Choosing moments to bound the energy of an eight-site piece of the triangular lattice in the Hubbard model

The sites, with one orbital each, lie on a triangular grid:

 1       2
   3   4   5   6
     7       8

The 10 nearest-neighbour bonds are 3–4–5–6, 1–3, 2–4, 2–5, 3–7, 4–7, 5–8 and 6–8. The Hamiltonian is H = −t Σ hᵢⱼ + U Σ nᵢ↑nᵢ↓, where hᵢⱼ = Σσ (c†ᵢσ cⱼσ + h.c.) hops along a bond. Here t = 1 and U = 8, so energies are in units of t.

E₀ is the lowest energy of this finite lattice model with six electrons. Which of 11 families of constraints raise a lower bound on it most cheaply?

Bounds are rounded outwards (lower ones down, upper ones up), and in the table of candidates, shares between 1.5% and 2% are rounded down. Unless stated otherwise, gaps and percentages come from the printed numbers.

The one-electron levels are −2.847, −1.853, −0.734, −0.078, 1, 1.278, 1.445 and 1.788, so six free electrons close a shell below a gap of 0.656, at a total of −10.87. With the interaction, the best determinant found, with Sᶻ = 1, gives E₀ ≤ −4.959, and a Lanczos vector of spin 0 over 3136 determinants gives E₀ ≤ −6.681. Their difference, 1.722, serves as the correlation energy.

A ground state makes the matrix ⟨A†B⟩ positive semidefinite for A, B in any list of operators, and has ⟨A†(Σnᵢ − 6)⟩ = 0, so the least ⟨H⟩ under these conditions is a lower bound. The first list has 1, cᵢσ, nᵢ, nᵢ↑nᵢ↓, cᵢ↑cᵢ↓, the spins Sᵢ and their adjoints. Averaging over spin rotations and the symmetry (6↔8) leaves 167 unknown moments, and the bound is −10.867, which up to rounding is no better than dropping the interaction. No state has the optimal moments found. They make site 3 empty, single and double with probabilities p₀ = 0.085, p₁ = 0.915 and p₂ = 0.000, for which Cauchy–Schwarz limits √(⟨h₁₃⟩² + ⟨h₃₄⟩² + ⟨h₃₇⟩²) to √(8p₁)(√p₀ + √p₂) = 0.79, yet they have √(1.297² + 0.747² + 1.243²) = 1.95.

At site 3 the equations of motion are
  [c₃↑, H] = −c₁↑ − c₄↑ − c₇↑ + 8n₃↓c₃↑,
  [n₃↓c₃↑, H] = 8n₃↓c₃↑ − (n₃↓c₁↑ − S⁻₃c₁↓ + c†₁↓c₃↑c₃↓) − (n₃↓c₄↑ − S⁻₃c₄↓ + c†₄↓c₃↑c₃↓) − (n₃↓c₇↑ − S⁻₃c₇↓ + c†₇↓c₃↑c₃↓).
They suggest some of these 11 candidates, each taken together with adjoints, spin-rotated images and i ↔ j:
- Hubbard operators: nᵢ↓cᵢ↑ on the 8 sites
- hops: Σσ c†ᵢσ cⱼσ on the 10 bonds
- singlet pairs: cᵢ↑cⱼ↓ − cᵢ↓cⱼ↑ on the 10 bonds
- spin-dressed electrons: Sᶻᵢcⱼ↑ + S⁻ᵢcⱼ↓ on the 10 bonds
- pair-dressed holes: c†ⱼ↓cᵢ↑cᵢ↓ on the 10 bonds
- spin-3/2 operators: S⁺ᵢcⱼ↓ on the 10 bonds
- assisted hops: Σσ (nᵢ,−σ − ½)c†ᵢσ cⱼσ on the 10 bonds
- distant spin dressings: Sᶻᵢcₖ↑ + S⁻ᵢcₖ↓ on the 10 pairs i, k two bonds apart
- distant charge dressings: nᵢcₖ↑ on the 10 pairs i, k two bonds apart
- two-site density matrices: ρ ⪰ 0 on the 10 bonds
- three-site density matrices: ρ ⪰ 0 on the 13 connected triples

Each round tries every candidate left. The table gives the share of the remaining gap that it closes, and in brackets the moments that it adds. Of those that close at least 2% and a third of the round's largest share, the best per added moment is kept. A row ends when its family is kept. We stop after six rounds. Figures for sets whose bounds aren't printed use unrounded values.

candidate | round 1 | round 2 | round 3 | round 4 | round 5 | round 6
Hubbard operators | 79% (65) | 68% (39)
hops | 40% (178) | 27% (161) | 0.1% (161) | 1.6% (145) | 2% (81) | 1% (81)
singlet pairs | 38% (101) | 17% (84) | 0% (84) | 0% (84) | 0.4% (44) | 0% (44)
spin-dressed electrons | 0% (232) | 30% (206) | 59% (279)
pair-dressed holes | 53% (208) | 26% (191) | 15% (279) | 24% (419) | 22% (292)
spin-3/2 operators | 0% (183) | 6% (165) | 1% (165) | 8% (70) | 0.1% (70) | 0.1% (70)
assisted hops | 62% (492) | 34% (466) | 7% (458) | 2% (443) | 9% (222) | 6% (222)
distant spin dressings | 0% (219) | 5% (219) | 43% (279) | 32% (435) | 22% (403) | 28% (521)
distant charge dressings | 0% (217) | 3% (217) | 11% (277) | 3% (481) | 5% (417) | 6% (581)
two-site density matrices | 49% (26)
three-site density matrices | 76% (772) | 52% (746) | 45% (722) | 45% (595)

round | added | moments | largest block | seconds for the kept set | E₀ ≥ | gap/correlation energy
1 | two-site density matrices | 193 | 14 | 0.07 | −8.797 | 123%
2 | Hubbard operators | 232 | 14 | 0.6 | −7.362 | 40%
3 | spin-dressed electrons | 511 | 31 | 0.2 | −6.960 | 16%
4 | three-site density matrices | 1106 | 31 | 1.8 | −6.835 | 8.9%
5 | pair-dressed holes | 1398 | 48 | 2.3 | −6.801 | 7.0%
6 | distant spin dressings | 1919 | 64 | 4.3 | −6.768 | 5.1%

The spin-dressed electrons work together with the two-site density matrices: they raise the bound by under 0.001 in round 1, but by 0.638 in round 2. Once the two-site density matrices are in, the gain from pair-dressed holes falls from 2.238 to 0.545. Leaving one family out of the final set multiplies its gap by 1.00 (two-site density matrices), 3.0 (Hubbard operators), 2.5 (spin-dressed electrons), 1.64 (three-site density matrices), 1.38 (pair-dressed holes) and 1.38 (distant spin dressings).

Here are some uncertified moments of the optima found, beside the symmetry-averaged trial state's. Some spin correlations are left out.

moment | round 1 | round 2 | round 6 | trial state
⟨n₁⟩ | 0.855 | 0.914 | 0.865 | 0.885
⟨n₂⟩ | 0.785 | 0.800 | 0.823 | 0.821
⟨n₃⟩ | 0.779 | 0.726 | 0.699 | 0.707
⟨n₄⟩ | 0.764 | 0.676 | 0.719 | 0.717
⟨n₅⟩ | 0.775 | 0.672 | 0.680 | 0.673
⟨n₁↑n₁↓⟩ | 0.015 | 0.010 | 0.007 | 0.007
⟨n₂↑n₂↓⟩ | 0.013 | 0.013 | 0.017 | 0.017
⟨n₃↑n₃↓⟩ | 0.042 | 0.033 | 0.029 | 0.031
⟨n₄↑n₄↓⟩ | 0.022 | 0.028 | 0.035 | 0.037
⟨n₅↑n₅↓⟩ | 0.025 | 0.028 | 0.033 | 0.034
⟨h₁₃⟩ | 1.040 | 0.795 | 0.704 | 0.667
⟨h₂₄⟩ | 0.975 | 0.873 | 0.757 | 0.731
⟨h₂₅⟩ | 0.988 | 0.851 | 0.711 | 0.683
⟨h₃₄⟩ | 1.018 | 0.781 | 0.796 | 0.778
⟨h₃₇⟩ | 1.144 | 1.056 | 1.005 | 1.035
⟨S₁·S₃⟩ | – | – | −0.160 | −0.161
⟨S₂·S₄⟩ | – | – | −0.187 | −0.183
⟨S₂·S₅⟩ | – | – | −0.114 | −0.110
⟨S₃·S₄⟩ | – | – | −0.123 | −0.108

The mean occupations per one-electron orbital, each rounded on its own, are:

level | round 1 | round 2 | round 6 | trial state
−2.847 | 1.987 | 1.822 | 1.756 | 1.756
−1.853 | 1.949 | 1.711 | 1.690 | 1.690
−0.734 | 1.563 | 1.218 | 1.315 | 1.323
−0.078 | 0.259 | 0.789 | 0.575 | 0.542
1.000 | 0.151 | 0.215 | 0.226 | 0.223
1.278 | 0.024 | 0.109 | 0.191 | 0.216
1.445 | 0.043 | 0.127 | 0.142 | 0.146
1.788 | 0.023 | 0.010 | 0.105 | 0.105

With the multipliers checked in interval arithmetic, the families kept give −6.768 ≤ E₀ ≤ −6.681. For other values of U, here is the bracket with the first list and Hubbard operators, and the share of it that one more family closes.

U | −8 | −2 | 1 | 2 | 4 | 16
E₀ ≤ | −27.150 | −13.692 | −9.829 | −9.011 | −7.870 | −5.781
E₀ ≥ | −27.819 | −13.957 | −9.923 | −9.293 | −8.469 | −6.814
hops | 0% | 0% | 0% | 0% | 0% | 0%
singlet pairs | 0% | 0% | 0% | 0% | 0% | 0%
spin-dressed electrons | 10% | 34% | 65% | 66% | 67% | 64%
pair-dressed holes | 18% | 20% | 26% | 22% | 16% | 6%
spin-3/2 operators | 0% | 0% | 0% | 0% | 0% | 0%
assisted hops | 2% | <0.1% | 1% | 5% | 13% | 41%
distant spin dressings | 2% | 27% | 58% | 56% | 50% | 30%
distant charge dressings | 4% | 24% | 29% | 21% | 14% | 7%
two-site density matrices | 1% | 1% | 5% | 10% | 16% | 27%
three-site density matrices | 22% | 19% | 46% | 51% | 55% | 60%